Ground state of a quantum tree with seven Dirichlet ends

The wires are AC, CD, DG, FH, AO, BO, DO, FO, GO, GO of length 1; AB, BE, DF, CO of length 2. On each, the Hamiltonian is −d²/dx². At an end marked O, ψ = 0. At the vertices A to H, ψ is continuous and its outgoing slopes add up to zero. Bound the lowest level λ₁.

Bounds are rounded outwards (lower ones down, upper ones up), and the tabulated energies are rounded up. Gaps come from the printed bounds.

The total length is 18, and cutting BE or FH would isolate a part from O, so rearrangement onto an interval with one free end gives λ₁ ≥ π²/1296 ≥ 0.00761.

The torsion function w solves −w″ = 1. Its vertex values, named after the vertices, obey Σ(own − neighbour's)/ℓ = Σℓ/2, summed over a vertex's wires, of lengths ℓ:

5A − B − 2C = 4
−A + 4B − E = 5
−2A + 5C − 2D = 4
−2C + 7D − F − 2G = 5
−B + E = 2
−D + 5F − 2H = 4
−2D + 6G = 3
−2F + 2H = 1

So (A, B, C, D, E, F, G, H) = (45, 57, 48, 39, 93, 43, 22, 52)/18.

wire | ℓ | w, with x from the first end | maximum | ∫w | ∫w²
AB | 2 | 5/2 + 4x/3 − x²/2 | 61/18 at x = 4/3 | 19/3 | 20.174
AC | 1 | 5/2 + 2x/3 − x²/2 | 49/18 at x = 2/3 | 8/3 | 7.115
BE | 2 | 19/6 + 2x − x²/2 | 31/6 at E | 9 | 41.211
CD | 1 | 8/3 − x²/2 | 8/3 at C | 5/2 | 6.272
DF | 2 | 13/6 + 10x/9 − x²/2 | 2.784 at x = 10/9 | 47/9 | 13.688
DG | 1 | 13/6 − 4x/9 − x²/2 | 13/6 at D | 16/9 | 3.236
FH | 1 | 43/18 + x − x²/2 | 26/9 at H | 49/18 | 7.433
AO | 1 | 5/2 − 2x − x²/2 | 5/2 at A | 4/3 | 2.300
BO | 1 | 19/6 − 8x/3 − x²/2 | 19/6 at B | 5/3 | 3.615
CO | 2 | 8/3 − x/3 − x²/2 | 8/3 at C | 10/3 | 6.785
DO | 1 | 13/6 − 5x/3 − x²/2 | 13/6 at D | 7/6 | 1.754
FO | 1 | 43/18 − 17x/9 − x²/2 | 43/18 at F | 23/18 | 2.110
GO | 1 | 11/9 − 13x/18 − x²/2 | 11/9 at G | 25/36 | 0.608
GO | 1 | 11/9 − 13x/18 − x²/2 | 11/9 at G | 25/36 | 0.608

For a positive function, the least value of −w″/w is a lower bound (Barta), so λ₁ ≥ 1/max w ≥ 0.1935. As a trial state, w gives λ₁ ≤ ∫w/∫w² ≈ 40.389/116.91, at most 0.3455.

Grounding one more vertex (ψ = 0 there) gives a lowest level of at most λ₂. The new torsion function peaks at 13/3 for A, 2.8491 for B, 67/14 for C, 5.017 for D, 2.872 for E, 5.136 for F, 5.137 for G and 5.151 for H. With B grounded it has A = 274/159, C = 367/159, D = 217/106, E = 2, F = 249/106, G = 188/159, H = 151/53 and peaks at H, so Barta gives λ₂ ≥ 0.350.

The energy of w is 40.389/116.91 ≈ 0.34547, and its variance is 18/116.91 − 0.34547² ≈ 0.034615. Temple's bound is 0.34547 − 0.034615/(0.35 − 0.34547), which leaves nothing. Each further step solves −v″ = w and replaces w by v. The table gives its energy and variance, and Temple's bound both with λ₂ ≥ 0.35 and with λ₂ ≥ 0.474, which an exact count of levels proves.

step | upper | variance | lower, with 0.35 | with 0.474 | smaller gap/upper | time so far
1 | 0.3455 | 0.03461 | no bound | 0.0761 | 78% | <1 ms
2 | 0.30472 | 0.004603 | 0.2030 | 0.2775 | 8.9% | 2 ms
3 | 0.28932 | 0.001705 | 0.2612 | 0.2800 | 3.2% | 4 ms
4 | 0.2836 | 0.000611 | 0.2743 | 0.2803 | 1.2% | 5 ms

With the bound on λ₂ at 1.67 times the last energy, this converges slowly. On a wire of length ℓ, a solution of energy k² is fixed by its end values, which allows an exact count. The number of levels below k² is Σ⌊kℓ/π⌋ plus the number of negative Gaussian pivots of the vertex matrix with diagonal Σ cot kℓ and off-diagonals −1/sin kℓ.

Here every kℓ is below π, so only the pivots count.

k | pivots, A to H | count
0.5295 | 3.98, 2.50, 2.86, 4.32, 0.0043, 3.14, 1.97, 0.043 | 0
0.5296 | 3.98, 2.50, 2.86, 4.32, 0.0040, 3.09, 1.73, −0.113 | 1

The count alone gives 0.28037 ≤ λ₁ ≤ 0.28048.